Extended Bose–Hubbard model on the square lattice at filling 1/2

Each site of the infinite square lattice holds any number of bosons, n = b†b. A site has 4 neighbours.
H = −Σ_⟨ij⟩ K_ij + Σ_⟨ij⟩ n_i n_j + Σ u_i, with K_ij = b_i†b_j + h.c. and u = 4n(n − 1).
Bound e, the lowest energy per site at mean density ⟨n⟩ = 1/2.

Bounds and percentage ranges are rounded outwards (lower ends down, upper ends up). Gaps and other percentages come from the printed numbers.

Anderson's bound writes H as a sum of overlapping cluster Hamiltonians h, each at least its lowest level. Single bonds need no chemical potential here. Each h conserves N = Σ n, so small N can be diagonalized (levels at or near the minimum are rounded down, to certified floors). For the tail of large N, h is bounded by a sum of one-site floors, since ±K_ij ≤ n_i + n_j, and n_i n_j ≥ 0.
A bond has h = −K₁₂ + n₁n₂ + ¼(u₁ + u₂). On |1, 1⟩, |2, 0⟩ (symmetrized) it is [1, −2; −2, 2]. For N = 0…2 the lowest levels are 0, −1.0001, −0.562. For whole n the floor is n² − 2n ≥ n − 2 on each end, so h ≥ N − 4, which is at least −1 from N = 3 on. So e ≥ 2 × (−1.0001) ≥ −2.001.

For the star of bonds around a site, let h be 0.59u + 0.11n at the centre, plus the mean of 0.41u + 0.06n − 2K + 2n n_centre over its 4 neighbours. For N = 0…6 the lowest levels are 0, −0.939, −1.184, −1.1849, −0.994, −0.571, 0.099, and none is below 0.976 from there to N = 10. For whole n the floor is 2.36n² − 4.25n ≥ n − 2.89 on the centre and 0.41n² − 0.895n ≥ n − 2.15 on each of 4 tips, so h ≥ N − 11.49, which is at least −0.49 from N = 11 on. The stars add up to H with u replaced by u + 0.17n, so e ≥ −0.085 − 1.1849 ≥ −1.270.

Trial states bound e from above. The best Gutzwiller product of one-site states that was found has probabilities P(0), P(1), … ≈ 0.537, 0.427, 0.035, 0.001, <0.001, … with |⟨b⟩| = 0.66. From its unrounded amplitudes, on-site energy 0.3004, neighbours' interaction 0.5 and hopping −1.7503 give e ≤ −0.949. Products of clusters of 2 sites, holding 1/4 of the bonds, give −0.980. Those of 4 sites, holding 1/2 of the bonds, give −1.013.

In the table, a cluster's bonds first have equal weights within a class, each with its share of its ends. Then each u, n, K_ij and n_i n_j gets its own weight. The chemical potential is optimized for every entry. Sectors up to the listed N are certified one by one, on symmetric states, which hold the lowest level by Perron–Frobenius. A double star is a bond and every bond that touches it. 'With all neighbours' adds every adjacent site, and all bonds among them. An asterisk means that the tail's floor is reached, so a higher N could do better. Gaps from the reweighted bounds to −1.013 are relative to T = 1.74, the size of the hopping energy in the cluster product.
clusters | sites | N ≤ | states in the largest sector | e ≥ (equal) | e ≥ (reweighted) | gap | seconds
bonds | 2 | 24 | 13 | −2.001 | −2.001 | 57% | 0.04
4-rings | 4 | 6 | 16 | −1.455 | −1.455 | 25% | 0.03
stars | 5 | 11 | 121 | −1.277 | −1.270 | 15% | 0.2
two 4-rings on one bond | 6 | 18 | 8536 | −1.325 | −1.283 | 16% | 2
double stars | 8 | 23 | 56805 | −1.246 | −1.203 | 11% | 41
bonds with all neighbours | 8 | 17 | 88605 | −1.251 | −1.202* | 11% | 47

For the bonds with all neighbours, leaving the weights of n, of u or of the bonds unoptimized gives −1.208, −1.224 or −1.247. With all weights free, also making equivalent sites agree on every P(n) up to n = 4 adds nothing visible. Thus −1.202 ≤ e ≤ −1.013, and the Gutzwiller bound is too high by 3.6% to 15% of T.

With the hopping scaled by s, using reweighted stars:
s | e ≥ | Gutzwiller e ≤ | its largest |⟨b⟩|
1/4 | −0.082 | 0.001 | 0
1/2 | −0.383 | −0.128 | 0.61
3/4 | −0.815 | −0.523 | 0.64
5/4 | −1.737 | −1.395 | 0.67
3/2 | −2.213 | −1.854 | 0.68
2 | −3.179 | −2.794 | 0.69
As e is concave in s, the true hopping energy at s = 1 is at least (−3.179 + 1.013)/1 = −2.166 and at most (−1.013 + 0.383)/0.5 = −1.26.